The occupation of 3a″ in formaldehyde oxide from density matrices under an energy cap

Formaldehyde oxide, H₂COO, has a symmetric H₂C–O unit in the yz plane, with z pointing from C to O, and O′ turned about z by τ from the +y side. It has C–H = 1.09 Å, C–O = 1.26 Å, O–O′ = 1.32 Å, ∠HCO = 117°, ∠COO′ = 120° and τ = 0°. Ĥ is the Coulomb Hamiltonian of 8 electrons (16 more are frozen) in 8 orbitals: 1a″² 9a′² 10a′² 2a″² of Hartree–Fock (RHF) in cc-pVDZ, and the lowest 4 of the 5 virtual combinations closest to the STO-3G space. Its rounded integrals define a finite-basis problem, not the continuum one. Energies are in mEh, with totals counted from E(RHF) = −188.565 Eh. The Fock levels are 1a″ −670 (65% on O), 9a′ −577 (37% on O), 10a′ −408 (89% on O′), 2a″ −375 (76% on O′), 3a″ 139 (62% on C), 11a′ 467 (50% on O′), 12a′ 499 (55% on H) and 13a′ 659 (51% on C). Percentages are uncertified weights of orbitals on sets of like atoms and, below, of vectors in excitations i → a of the RHF determinant (only the largest are listed).

ψ is the lowest of 900 ¹A′ states (in Cs), and A is the occupation of 3a″, the number of electrons in that orbital. Operators are projected on these states. Enclose ⟨A⟩ in ψ by semidefinite programs over the 583 elements of the one- and two-electron density matrices, given the electron number N, the spin S and an upper bound U on the energy. Bounds are rounded outwards. Widths are taken from the printed bounds; other table entries, intermediate steps and diagnostics use unrounded values.

The one-electron matrix of A has the rounded eigenvalues 0 (×7), 1. Filling the unrounded ones from either end with 4 pairs gives A₋ = 0 ≤ A ≤ A₊ = 2. Every state has ⟨O†O⟩ ≥ 0 for O ~ aa (D), a†a† (Q) and a†a (G), and ⟨O†O + OO†⟩ ≥ 0 for aaa (T1) and a†aa (T2). For O ~ a†a that keep its spin and spatial symmetry, the eigenstate ψ also obeys 13 Brillouin equations ⟨[Ĥ, O]⟩ = 0 (B) and, being the lowest, stability, ⟨[O†, [Ĥ, O]]⟩ ≥ 0 (St). So ⟨A⟩ lies between the extremes of A over all density matrices that pass these tests and have ⟨Ĥ⟩ ≤ U; no gap is needed. With U = −54.19, from full CI, verified dual solutions give these intervals, whose widths are in units of 0.121, the distance from RHF's 0 to the uncertified true 0.121:
conditions | largest block | seconds | energy ≥ | ⟨A⟩ | width
D and occupations ≤ 2 | 21 | 0.39 | −3116 | [A₋, A₊] | 17
DQ | 21 | 0.86 | −246 | [0.00, 1.51] | 12
DQG | 34 | 2.5 | −59.3 | [0.05, 0.23] | 1.5
DQG + B | 34 | 2.3 | −59.3 | [0.05, 0.23] | 1.5
DQG + T1 + T2 | 260 | 95 | −54.42 | [0.103, 0.141] | 0.31
DQG + T1 + T2 + B | 260 | 95 | −54.42 | [0.104, 0.140] | 0.30

B removes under 3% of the DQG width. It cannot raise the energy bound, since the relaxed set is closed under orbital rotations. T1 and T2 take the distance from that bound to U from 5.11 to 0.23, for which a square-root law predicts a width of 0.18×√(0.23/5.11) ≈ 0.038; it is 0.038. Keeping occupations between 0 and 2, DQG + B gives [0.03, 0.29] without D, [0.03, 0.50] without Q and [0.00, 1.49] without G.

On states of this N and S, with the squares O†O sorted by O's spin, the DQG certificates read, with rounded multipliers, A − 0.05 ⪰ 0.00561(U − Ĥ) + squares, whose mean in ψ includes 49% from singlet G, 18% from singlet D and 13% from singlet Q; and 0.23 − A ⪰ 0.0118(U − Ĥ) + squares, whose mean in ψ includes 57% from singlet G, 14% from singlet Q and 13% from triplet G. DQG's extreme one-electron density matrices (uncertified) differ most in:
element | of A | at the minimum | in ψ | at the maximum
3a″ | 1 | 0.053 | 0.121 | 0.228
2a″ | 0 | 1.966 | 1.920 | 1.830
2a″–3a″ | 0 | 0.065 | 0.113 | 0.175
1a″–2a″ | 0 | 0.016 | 0.040 | 0.066
The minimum has |⟨[Ĥ, O]⟩| = 23 for the rotation of 2a″ into 3a″, and a violated doublet T2 condition, led by a†(3a″) a(3a″) a(2a″). The maximum has |⟨[Ĥ, O]⟩| = 30 for the rotation of 2a″ into 3a″, and a violated doublet T2 condition, led by a†(3a″) a(3a″) a(2a″).

Looser caps give these intervals, beside the extremes over genuine states under the same cap:
cap U | all ¹A′ states (uncertified) | DQG | DQG + B | DQG + B + St
none | – | [A₋, A₊] | [A₋, A₊] | [A₋, A₊]
0 (RHF) | [0.00, 0.57] | [A₋, 0.61] | [A₋, 0.60] | [A₋, 0.60]
−52.0 (CISD) | [0.07, 0.18] | [0.04, 0.26] | [0.04, 0.25] | [0.04, 0.25]
−54.19 (full CI) | [0.1175, 0.1239] | [0.05, 0.23] | [0.05, 0.23] | [0.05, 0.23]